Certified correlations of the spin-1 Heisenberg ladder with staggered dimerization

Each cell n ∈ ℤ has spins aₙ and bₙ of length 1 (ħ = 1), and

H = Σₙ [bₙ·aₙ₊₁ + 0.5 aₙ·bₙ₊₁ + 0.25 aₙ·bₙ].

Bound the mean of O = bₙ·aₙ₊₁, averaged over n, in every ground state, and then other correlations.

Bounds are rounded outwards (lower ones down, upper ones up). Widths come from the printed bounds.

The spectrum of O runs from −2 to 1. A matrix-product state of bond dimension χ = 48 has energy at most U = −2.3212 per cell. A ground state of H is a trial state for H + tΣₙO, so if that operator's energy is at least L(t), then t⟨O⟩ ≥ L(t) − U.

For t = 2, that operator is the sum of the translates of

K = 0.06 b₁·a₂ + 2.94 b₂·a₃ + 0.5 a₁·b₂ − 0.06 a₁·b₁ + 0.31 a₂·b₂.

The lowest sectors of K begin at −6.160 for total spin 1, −6.164001 for 2 and −6.108 for 3. So ⟨O⟩ ≥ (−6.165 + 2.3212)/2 ≥ −1.922.

For t = −1, take

K = 0.5 a₁·b₂ + 0.125 a₁·b₁ + 0.125 a₂·b₂.

For total spin 0, with a₁ + b₁ of length 0, 1 or 2, the matrix is [[−1/2, √3/3, 0], [√3/3, −1/2, √15/12], [0, √15/12, −1/2]]. The lowest sectors of K begin at −(2 + √7)/4 ≈ −1.1614 for total spin 0, −1.126 for 1 and −1.036 for 2. So ⟨O⟩ ≤ (−1.162 + 2.3212)/(−1) ≤ −1.159.

Averaged over translations, any state's density matrix on the consecutive sites a₁, b₁, a₂, b₂, a₃, b₃, a₄ (written a₁…a₄) has equal marginals on its first and last five spins. Minimizing the energy over all such matrices, at round values of t picked with hindsight from the optimization below, gives:

t | L(t) | ⟨O⟩
−1 | −1.107 | ≤ −1.214
−0.5 | −1.654 | ≤ −1.334
−0.2 | −2.1029 | ≤ −1.091
0.5 | −3.298 | ≥ −1.954
1 | −4.222 | ≥ −1.901
2 | −6.143 | ≥ −1.911

With t optimized for each side, and shown rounded, the interval closes as follows. Each row rests on separate certificates, which are not printed. At infinite t, H drops out, which leaves a bound on O alone, such as an end of its spectrum. Widths are fractions of the operator's spectral range.

best cluster tried of each length, by L(0) | L(0) | best t (lower, upper) | ⟨O⟩ | width | time
a₁…b₂ | −3.059 | ∞, −1.035 | −2 to −1.179 | 27% | 0.07 s
a₁…a₃ | −2.466 | 1.47, −0.67 | −1.915 to −1.281 | 21% | 0.1 s
a₁…b₃ | −2.459 | 1.423, −0.6454 | −1.913 to −1.283 | 21% | 0.3 s
a₁…a₄ | −2.428 | 1.16, −0.575 | −1.899 to −1.339 | 19% | 1 s

Without any U, a₁…a₄ allows −2 to 1; with U = −1.74999 (χ = 1), −2 to −0.643; with U = −2.136 (χ = 2), −1.987 to −1.073; with U = −2.252 (χ = 4), −1.946 to −1.229; with U = −2.306 (χ = 8), −1.911 to −1.313.

The same method bounds other means. The last two columns, from the density matrix that gives L(0) and from the trial state, are uncertified.

operator | spectral range | proved on a₁…a₄ | width | at L(0) | trial state
bₙ·aₙ₊₁ | 3 | −1.899 to −1.339 | 19% | −1.662 | −1.614
aₙ·bₙ₊₁ | 3 | −1.529 to −0.614 | 31% | −1.150 | −0.996
aₙ·bₙ | 3 | −1.282 to 0.007 | 43% | −0.760 | −0.836
(aₙ·bₙ)² | 3 | 1.277 to 2.374 | 37% | 1.793 | 1.843
(bₙ·aₙ₊₁)² | 3 | 2.317 to 3.702 | 46% | 3.054 | 2.922
aₙ·aₙ₊₁ | 3 | −0.016 to 0.969 | 33% | 0.665 | 0.710
bₙ·aₙ₊₂ | 3 | −1.163 to 0.041 | 40% | −0.672 | −0.675
aₙ·aₙ₊₂ | 3 | 0.556 to 1 | 15% | 0.914 | 0.725
aₙ·bₙ₊₂ | 3 | −1.166 to 0.041 | 40% | −0.672 | −0.593

These averages over n have consequences. The spins bₙ and aₙ₊₁ are entangled for at least some n, as −1.339 < −1, the limit for separable states. The signs of ⟨aₙ·bₙ⟩, ⟨aₙ·aₙ₊₁⟩, ⟨bₙ·aₙ₊₂⟩ and ⟨aₙ·bₙ₊₂⟩ stay open.